Moment hierarchy for a compass-type model on the square-kagome lattice, K = (1, 1)

Spins 1/2 with Pauli matrices σ = (X, Y, Z) sit on the infinite square-kagome lattice (corner-sharing triangles around squares and octagons). Its 2D cell has six sites (A1, A2, B1 to B4), and B3(0,1) is B3 shifted by (0,1) cells. Each cell's twelve bonds form two symmetry classes:
class 1, K₁ = 1: x-bonds A1–B2, A1–B3(0,1), A2–B2, A2–B3(1,0); y-bonds A1–B1, A1–B4(0,1), A2–B1(1,0), A2–B4 (making a connected net)
class 2, K₂ = 1: z-bonds B1–B2, B1–B3, B2–B4, B3–B4 (making squares)
H = Σ K σᵞᵢσᵞⱼ counts each bond once. Here γ is the bond's own axis. Bound the ground-state energy per site, e.

Bounds and proved ranges are rounded outwards (lower ends down, upper ends up). Gaps and percentages come from the printed numbers.

Let k₁, k₂ be the means of ⟨σᵞσᵞ⟩ over each class. Then e = (4/3)k₁ + (2/3)k₂. A symmetry that permutes the bonds' axes permutes X, Y and Z with them, by a rotation that includes time reversal if the permutation is odd. Squares give a first bound. Products are symmetrized, so that anticommuting strings cancel, and a string outside H is bounded by ±1.
Call A1 site 0 and B2, B3(0,1), B1, B4(0,1) sites 1 to 4, with T₁ = X₀X₁+X₀X₂+Y₀Y₃+Y₀Y₄. For V = 2.8 + T₁,
  0 ≤ V² = 7.84 + 5.6 T₁ + T₁².
On average T₁ = 4k₁ and T₁² ≤ 8, so 22.4 k₁ ≥ −15.84.
Call B1 site 0 and A1, A2(−1,0), B2, B3 sites 1 to 4, with T₁ = Y₀Y₁+Y₀Y₂ and T₂ = Z₀Z₃+Z₀Z₄. For V = 2.8 + T₁ + T₂,
  0 ≤ V² = 7.84 + 5.6 T₁ + 5.6 T₂ + T₁² + 2T₁T₂ + T₂².
On average T₁ = 2k₁, T₂ = 2k₂, T₁² ≤ 4, T₁T₂ = 0 and T₂² ≤ 4, so 11.2 k₁ + 11.2 k₂ ≥ −15.84.
Multiplying by 0.02976 and 5/84 and adding gives e ≥ −1.41426 + R, with the remainder R = 0.00005 k₁ (rounded away from zero). Since k₁ ≥ −1, R ≥ −0.00005. So e ≥ −1.4144.

Any state bounds e from above. These repeat a unit along the given cell vectors, perhaps with commuting or disjoint gates on top, so that interval arithmetic can evaluate them on the infinite lattice.
optimized unit | repeated by | e ≤
six unentangled spins | (1,0) (0,1) | −1 + 10⁻⁶
six spins with 12 commuting gates exp(−iθSᶻSᶻ), one a bond, in local axes | (1,0) (0,1) | −1.0691
one 12-site cluster | (1,1) (1,−1) | −1.0895
one 12-site cluster joined by two 4-site gates | (1,0) (0,2) | −1.0958

The matrix ⟨P†Q⟩ over any list of operators is positive semidefinite in every state. A ground state averaged over symmetries keeps its energy, so entries can be equated under translations and 8 point operations, and many vanish or coincide by spin symmetries and time reversal. Optimizing over the remaining entries, or moments, is a semidefinite program, whose dual certificate is verified in interval arithmetic. Lists are centred on A1 and B1, with 1 included, and reach is the sum of an operator's sites' distances from the centre, in bonds. For example, with A1, B2, B1, B3(0,1) as sites 0 to 3, the matrix's real part includes
P \ Q | X₀ | X₁ | X₃ | iZ₀Y₂
X₀ | 1 | k₁ | k₁ | k₁
X₁ | k₁ | 1 | ⟨X₁X₃⟩ | 0
X₃ | k₁ | ⟨X₁X₃⟩ | 1 | 0
iZ₀Y₂ | k₁ | 0 | 0 | 1

rung | operators added (how many at each centre) | moments | e ≥ | relative gap to −1.0958 | uncertified k₁, k₂ | seconds
1 | X, Y, Z to reach 1 (15+15); H's own bond strings to reach 1 (4+4) | 5 | −1.4143 | 29% | −0.71, −0.71 | <0.1
2 | X, Y, Z to reach 8 (435+429); H's own bond strings to reach 11 (136+132) | 447 | −1.1548 | 5.4% | −0.58, −0.58 | 0.8
3 | other Pauli strings on bonds to reach 13 (1472+1488) | 522 | −1.1548 | 5.4% | −0.58, −0.58 | 1
4 | products of spins two steps apart to reach 4 (324+306) | 895 | −1.1529 | 5.2% | −0.58, −0.57 | 2
5 | three-spin products to reach 4 (594+621) | 1396 | −1.1247 | 2.6% | −0.56, −0.56 | 4
6 | H's own bond strings to reach 14 (206+208); other Pauli strings on bonds to reach 16 (2144+2112); products of spins two steps apart to reach 13 (2898+2934); three-spin products to reach 11 (3456+3483) | 4761 | −1.1208 | 2.3% | −0.56, −0.56 | 100
Three-spin products live on connected triples.

Starting from rung 5's −1.1247, each group of operators is either dropped or extended by one shell, and the extensions' gains were used to choose rung 6:
operators | e ≥ if dropped | next reach (how many) | moments | e ≥ if extended
X, Y, Z | −1.1269 | not run | – | –
H's own bond strings | −1.1266 | 12 (148+150) | 1471 | −1.1247
other Pauli strings on bonds | −1.1274 | 14 (1648+1664) | 1404 | −1.1247
products of spins two steps apart | −1.1297 | 5 (432+414) | 1472 | −1.1232
three-spin products | −1.1529 | 5 (810+783) | 1640 | −1.1229
Dropping three-spin products costs most, 0.0282 or 98% of that rung's gap. Of the extensions that were run, that of three-spin products gains most, 0.0018 or 6.2% of that rung's gap.

Rung 6 raises the −1.4144 worked out above to −1.1208, with a separate certificate that isn't printed. So −1.1208 ≤ e ≤ −1.0958, which is 0.0958 to 0.1208 below the unentangled state's −1. Diagonalizing 12 sites with periods (1,1) (1,−1) gives an uncertified −1.1130. Minimizing and maximizing a mean under rung 5 and e ≤ −1.0958 bounds it too.
symmetry-averaged mean | rung 6, uncertified | best trial state | proved range
k₁ | −0.562 | −0.569 | −0.649 to −0.456
k₂ | −0.556 | −0.506 | −0.731 to −0.346

At other values of K₂, rung 5 and a state with commuting gates, its repeating unit and angles chosen afresh for each row, give these bounds, beside the rung's uncertified means:
K₂ | e ≥ | e ≤ | relative gap | k₁ | k₂
0.25 | −0.9519 | −0.9501 | 0.19% | −0.70 | −0.11
0.5 | −0.9833 | −0.9714 | 1.2% | −0.67 | −0.27
0.75 | −1.0418 | −1.0049 | 3.7% | −0.62 | −0.43
1.25 | −1.2256 | −1.1718 | 4.6% | −0.51 | −0.65
1.5 | −1.3396 | −1.2926 | 3.6% | −0.47 | −0.72
2 | −1.5972 | −1.5632 | 2.2% | −0.38 | −0.82